Quantum Max Cut on a 4-regular graph with 9 vertices and 18 edges, with weights

On 9 qubits, hᵢⱼ = (1 − SWAPᵢⱼ)/2 projects on a singlet. Bound the top eigenvalue λ of Σ w hᵢⱼ over the 18 edges:
w = 2 on 1–3, 2–4, 2–5, 4–5, 5–6, 5–9, 6–9, 7–8
w = 1 on 1–2, 1–4, 1–8, 2–3, 3–4, 3–7, 6–7, 6–8, 7–9, 8–9

Bounds are rounded outwards (lower ones down, upper ones up). Percentages come from the printed bounds, and the share of λ that the matching achieves is rounded down.

Any state's score bounds λ from below. A maximum cut, {1,2,4,6,7,9} | {3,5,8}, misses 1–2, 1–4, 2–4, 6–7, 6–9, 7–9, and scores 18/2 as a product state. Singlets on the matching 1–3, 2–5, 6–9, 7–8 leave 1/4 on the other edges, and score 8 + 18/4 = 12.5.

From above, a star of d edges has Σh ≤ (d+1)/2, so the positive parts of 2⟨h⟩ − 1 form a fractional matching. Its dual, yᵢ + yⱼ ≥ w with y = 2 on {7} and 1 on {1…6,9} (0 elsewhere), gives λ ≤ (26 + 9)/2 = 17.5.

Squares of Hermitian operators are nonnegative, and expand by h² = h and {hᵢⱼ, hᵢₖ} = (hᵢⱼ + hᵢₖ − hⱼₖ)/2. Images are under the 16 symmetries generated by (6 9), (2 4), (1 3)(7 8) and (1 7)(2 6)(3 8)(4 9).
  (5 − 2(h₁₂ + h₁₄ + h₁₈) − 3h₁₃)² = 25 − 9(h₁₂ + h₁₄ + h₁₈) − 12h₁₃ − 3(h₂₃ + h₃₄ + h₃₈) − 2(h₂₄ + h₂₈ + h₄₈), weight 6, 4 images
  (5 − 2(h₂₅ + h₄₅ + h₅₆ + h₅₉))² = 25 − 10(h₂₅ + h₄₅ + h₅₆ + h₅₉) − 2(h₂₄ + h₂₆ + h₂₉ + h₄₆ + h₄₉ + h₆₉), weight 3
  (3 − 2(h₁₂ + h₁₃ + h₂₃))² = 9 − 6(h₁₂ + h₁₃ + h₂₃), weight 6, 4 images
  (3 − 2(h₂₄ + h₂₅ + h₄₅))² = 9 − 6(h₂₄ + h₂₅ + h₄₅), weight 31, 2 images
The weighted sum is ≥ 0, with constant 4×6×25 + 3×25 + 4×6×9 + 2×31×9 = 1449. Dropping non-edges, each coefficient of −h should reach 108w:
  8 edges like 1–2: 6×9 + 6×3 + 6×6 = 108
  1–3, 7–8: 2×6×12 + 2×6×6 = 216
  1–8, 3–7: 2×6×9 = 108
  2–4, 6–9: 2×6×2 + 3×2 + 31×6 = 216
  2–5, 4–5, 5–6, 5–9: 3×10 + 31×6 = 216
So λ ≤ 1449/108 < 13.4167.

Diagonalization certifies 12.75820 ≤ λ ≤ 12.75821. Measured from the lower end, the stars are 37% off and these squares 5.2%. At level k of a hierarchy, a semidefinite program finds the best sum of squares of degree-k polynomials in Paulis or swaps:
  Pauli level 1 (9 moments): λ ≤ 15.8001, 24% off
  swap level 1 (62 moments): λ ≤ 12.9729, 1.7% off
  Pauli level 2 (62 moments): λ ≤ 12.8451, 0.68% off
  swap level 1 plus products of two edges (171 moments, 0.4 s): λ ≤ 12.75821, <0.001% off

Uncertified ⟨h⟩ at swap level 1 (in brackets, one of several top eigenstates, symmetrized), for one edge of each symmetry class: 0.35 (0.26) on 1–2, 0.74 (0.91) on 1–3, 0.60 (0.53) on 1–8, 0.48 (0.50) on 2–4, 0.51 (0.50) on 2–5. The relaxation puts 12.132 on the 36 pairs within {1…9}, where a total spin ≥ 1/2 allows (9 − 1)(9 + 3)/8 = 12. That constraint alone gives 12.9647, closing 4% of the gap.

Total spin 9/2 scores 0. For each lower total spin S, the top eigenvalue, and its bound from swap level 1 with ⟨hS²⟩ = S(S+1)⟨h⟩ imposed:
  S = 7/2, irrep [8,1], dimension 9 − 1 = 8: x/2 ≈ 5.303, where x² − 14x + 36 = 0; bound 5.305
  S = 5/2, irrep [7,2], dimension 36 − 9 = 27: x/2 ≈ 9.158, where x² − 30x + 214 = 0; bound 9.291
  S = 3/2, irrep [6,3], dimension 84 − 36 = 48: 11.750; bound 11.865
  S = 1/2, irrep [5,4], dimension 126 − 84 = 42: 12.758; bound 12.946
Only S = 1/2 has a bound reaching λ.

By the printed squares alone, the matching achieves 12.5/13.4167 ≥ 93.1% of λ.